Boundary terms in a cluster bound for the t–J model on the square lattice with flux π at n = 1/2

Spin-½ electrons move on an infinite two-dimensional lattice with sites A and B in each cell, and the operators c are projected so that no site is doubly occupied. Each cell's bonds, with the far end's cell offset in brackets, are of two types:
  α: A–B, B–A(1,0), with t = 1
  β: A–A(0,1), with t = 1; B–B(0,1), with t = −1
Each site has four bonds.

  H = Σ_bonds [−t T_ij + J(S_i·S_j − (1/4) n_i n_j)],

with T_ij = Σ_σ (c†_iσ c_jσ + h.c.), n_i = n_i↑ + n_i↓ and S_i the spin at i. Here J = 2. There are n = 1/2 electrons per site, or 1 per cell, and e is the ground-state energy per site.

Take the cluster A00 B00 A01 B01 A02 B02 A11, with sites numbered 1 to 7 in that order. Sites are named by position, so B10 is site B of cell (1,0). Which equalities between the means of equivalent operators raise its lower bound on e most, once the weights of H's own terms are optimized?

Bounds are rounded outwards (lower ones down, upper ones up). Gaps and percentages come from the printed numbers.

Averaging a ground state over the lattice's symmetries keeps its energy and gives equivalent terms equal means. All sites are equivalent. Symmetries may change signs of c, so within a type a hopping on a bond of opposite t counts with a minus sign. So if a cluster operator h has the same total coefficient, for each type of term, as one cell of H − μ Σ n_i, then 2e − μ = ⟨h⟩, which is at least the lowest level λ of h over all sectors of particle number and Sᶻ. Each bound has its own best μ, and a cluster's means refer to a mixture of the lowest states of h with the right density. The cluster has the bonds α 12 34 47 56, β 13 24 35 46. Equal weights give
  h = −0.5(T_12 + T_13 + T_34 + T_35 + T_47 + T_56) + 0.5(T_24 + T_46) + (S_1·S_2 + S_1·S_3 + S_2·S_4 + S_3·S_4 + S_3·S_5 + S_4·S_6 + S_4·S_7 + S_5·S_6) − 0.25(n_1 n_2 + n_1 n_3 + n_2 n_4 + n_3 n_4 + n_3 n_5 + n_4 n_6 + n_4 n_7 + n_5 n_6) − μ[(2/7)(n_1 + n_2 + n_3 + n_4 + n_5 + n_6 + n_7)],
and e ≥ −1.6460 at μ ≈ −2.83. The largest sector has 210 states. Some of the means that should agree are (uncertified)
  T_12 0.206, T_34 0.108, T_47 0.529;
  S_1·S_2 −0.127, S_3·S_4 −0.222, S_4·S_7 −0.068;
  n_1 n_2 0.296, n_3 n_4 0.521, n_4 n_7 0.092;
  T_13 0.541, −T_24 0.506;
  S_1·S_3 −0.161, S_2·S_4 −0.139;
  n_1 n_3 0.285, n_2 n_4 0.263;
  n_1 0.501, n_2 0.445, n_3 0.690, n_4 0.714, n_7 0.206.
The optimized weights, at μ = −2.75, round to
  h = −1.01(T_12 + T_56)/2 − 0.9 T_34 − 0.09 T_47 − 0.96(T_13 + T_35)/2 + 1.04(T_24 + T_46)/2 + 1.82(S_1·S_2 + S_5·S_6)/2 + 1.9 S_3·S_4 + 0.28 S_4·S_7 + 1.75(S_1·S_3 + S_3·S_5)/2 + 2.25(S_2·S_4 + S_4·S_6)/2 − 0.48(n_1 n_2 + n_5 n_6)/2 − 0.42 n_3 n_4 − 0.1 n_4 n_7 − 0.56(n_1 n_3 + n_3 n_5)/2 − 0.44(n_2 n_4 + n_4 n_6)/2 + 1.35(n_1 + n_5)/2 + 1.31(n_2 + n_6)/2 + 1.31 n_3 + 1.48 n_4 + 0.05 n_7.
With 0, 1, 2, … electrons the lowest levels are about 0.00, −0.06, −0.215, −0.219, −0.221, −0.194, −0.02, 0.04. The proved minimum gives e ≥ [−0.2206 − 2.75]/2 = −1.4853. A separate certificate, not shown, has less rounded coefficients, and its own minimum over all particle numbers gives −1.4838.

Upper bounds come from trial states. Uncorrelated sites, filled at random, have energy −0.25. A Fermi sea with one fixed spin direction on each site (hardly any net spin) gives e ≤ −0.9637. Separate strips holding 7/8 of the bonds, in matrix-product states of bond dimension 120, give e ≤ −1.1813. A gap is the distance from a lower bound to −1.1813, relative to the energy −0.25 + 1.1813 = 0.9313 gained over the uncorrelated sites.

If operators F and G are equivalent in the lattice, a multiple of F − G may be added to h, and the best one forces ⟨F⟩ = ⟨G⟩. The sign changes can also make a mean vanish. Such operators are left out here, although forcing them to zero may gain more than any of these relations. Below, operators are averaged over the permutations generated by (1 5)(2 6). We write S_ij = ½ c†_i σ c_j + h.c. (σ being the Pauli matrices). For the five types of operator whose means disagree most, among simple ones on up to three orbitals, imposing just the most violated relation gives
  −n_4 T_27 − n_1 T_23, with mean 0.216: e ≥ −1.4654;
  n_7 T_23 − n_3 T_27, with mean 0.189: e ≥ −1.4718;
  n_7 T_14 − n_1 T_27, with mean 0.168: e ≥ −1.4734;
  −n_2 T_67 − n_1 T_45, with mean 0.129: e ≥ −1.4737;
  S_1·S_23 + S_4·S_27, with mean 0.102: e ≥ −1.4724.
Each step below makes such trials and keeps the best, reoptimizing all coefficients. An arrow is a translation, and ~ another symmetry.
step | F | G | their sites | ⟨F⟩, ⟨G⟩ before | both after | lower bound | its rise as a share of the starting gap
1 | −n_4 T_27 | n_1 T_23 | B01 B00 A11 ~ A00 B00 A01 | 0.139, −0.077 | −0.013 | −1.4654 | 6.1%
2 | −n_4 T_27 | −n_2 T_14 | B01 B00 A11 ~ B00 A00 B01 | −0.013, −0.112 | −0.057 | −1.4603 | 1.7%
3 | S_1·S_27 | S_7·S_14 | A00 B00 A11 ~ A11 A00 B01 | −0.020, −0.073 | −0.048 | −1.4571 | 1.1%
4 | S_1·S_45 | −S_2·S_67 | A00 B01 A02 ~ B00 B02 A11 | −0.004, −0.041 | −0.009 | −1.4553 | 0.6%
5 | n_7 T_12 | n_1 T_47 | A11 A00 B00 ~ A00 B01 A11 | 0.221, 0.167 | 0.204 | −1.4539 | 0.5%
6 | S_7·S_24 | S_1·S_24 | A11 B00 B01 ~ A00 B00 B01 | 0.058, 0.034 | 0.034 | −1.4522 | 0.6%
7 | −S_4·S_27 | −S_4·S_23 | B01 B00 A11 ~ B01 B00 A01 | −0.041, −0.066 | −0.052 | −1.4512 | 0.3%
8 | S_1·S_5 | S_2·S_6 | A00 A02 ~ B00 B02 | −0.094, −0.127 | −0.113 | −1.4502 | 0.3%
9 | n_7 T_23 | n_3 T_27 | A11 B00 A01 ~ A01 B00 A11 | 0.008, −0.026 | −0.012 | −1.4494 | 0.3%
10 | S_7·S_12 | S_1·S_47 | A11 A00 B00 ~ A00 B01 A11 | −0.001, −0.014 | −0.011 | −1.4488 | 0.2%
11 | S_1·S_23 | S_3·S_14 | A00 B00 A01 ~ A01 A00 B01 | −0.051, −0.065 | −0.056 | −1.4483 | 0.2%
12 | S_3·S_47 | S_7·S_34 | A01 B01 A11 ~ A11 A01 B01 | −0.162, −0.178 | −0.174 | −1.4473 | 0.3%

At step 6 the largest mismatch, 0.038 between T_15 and T_26, would have gained 0.0003, against 0.0017 for the one kept.

Optimizing the weights of H's terms imposes 13 relations and gives −1.4838. Whole families add to that:
family | more relations | lower bound | share of that gap closed
+ S_k·S_ij | 29 | −1.4495 | 11%
+ n_k T_ij | 29 | −1.4521 | 10%
+ n_k S_i·S_j | 29 | −1.4723 | 3.8%
+ n_k n_i n_j | 10 | −1.4814 | 0.8%
+ S_i·S_j | 3 | −1.4836 | 0.1%
+ the families on up to two orbitals together | 7 | −1.4835 | 0.1%
+ the families on up to three orbitals together | 104 | −1.4399 | 15%
The single families' largest mismatches at the optimized weights are S_1·S_23 −0.019 against −S_4·S_27 −0.121; −n_4 T_27 0.139 against n_1 T_23 −0.077; n_7 S_1·S_2 −0.022 against n_1 S_4·S_7 −0.053; n_1 n_4 n_7 0.097 against n_1 n_2 n_7 0.058; S_2·S_6 −0.091 against S_1·S_5 −0.103.
The families n_i n_j and T_ij, with four relations in all, gain next to nothing alone and have no row. The last row took 11 s from a warm start, and the twelve chosen relations reach 83% of its gain over their starting point.

The gap 0.2586 of the best bound splits among the terms of H by the difference of their uncertified means (each T as on the first bond of its type):
term | coefficient per site | mean in the bound | in the best trial state | part of the gap
T_ij on α bonds | −1 | 0.466 | 0.266 | 0.200
S_i·S_j on α bonds | 2 | −0.074 | −0.080 | −0.012
n_i n_j on α bonds | −0.5 | 0.211 | 0.259 | −0.024
T_ij on β bonds | −1 | 0.473 | 0.408 | 0.065
S_i·S_j on β bonds | 2 | −0.072 | −0.061 | 0.022
n_i n_j on β bonds | −0.5 | 0.207 | 0.192 | 0.008

Result: −1.4399 ≤ e ≤ −1.1813, a gap of 28%. The lower bound comes from adding the families on up to three orbitals together, by a separate certificate that is not shown. The best mean-field energy found, −0.9637, is too high by 0.2176 to 0.4762.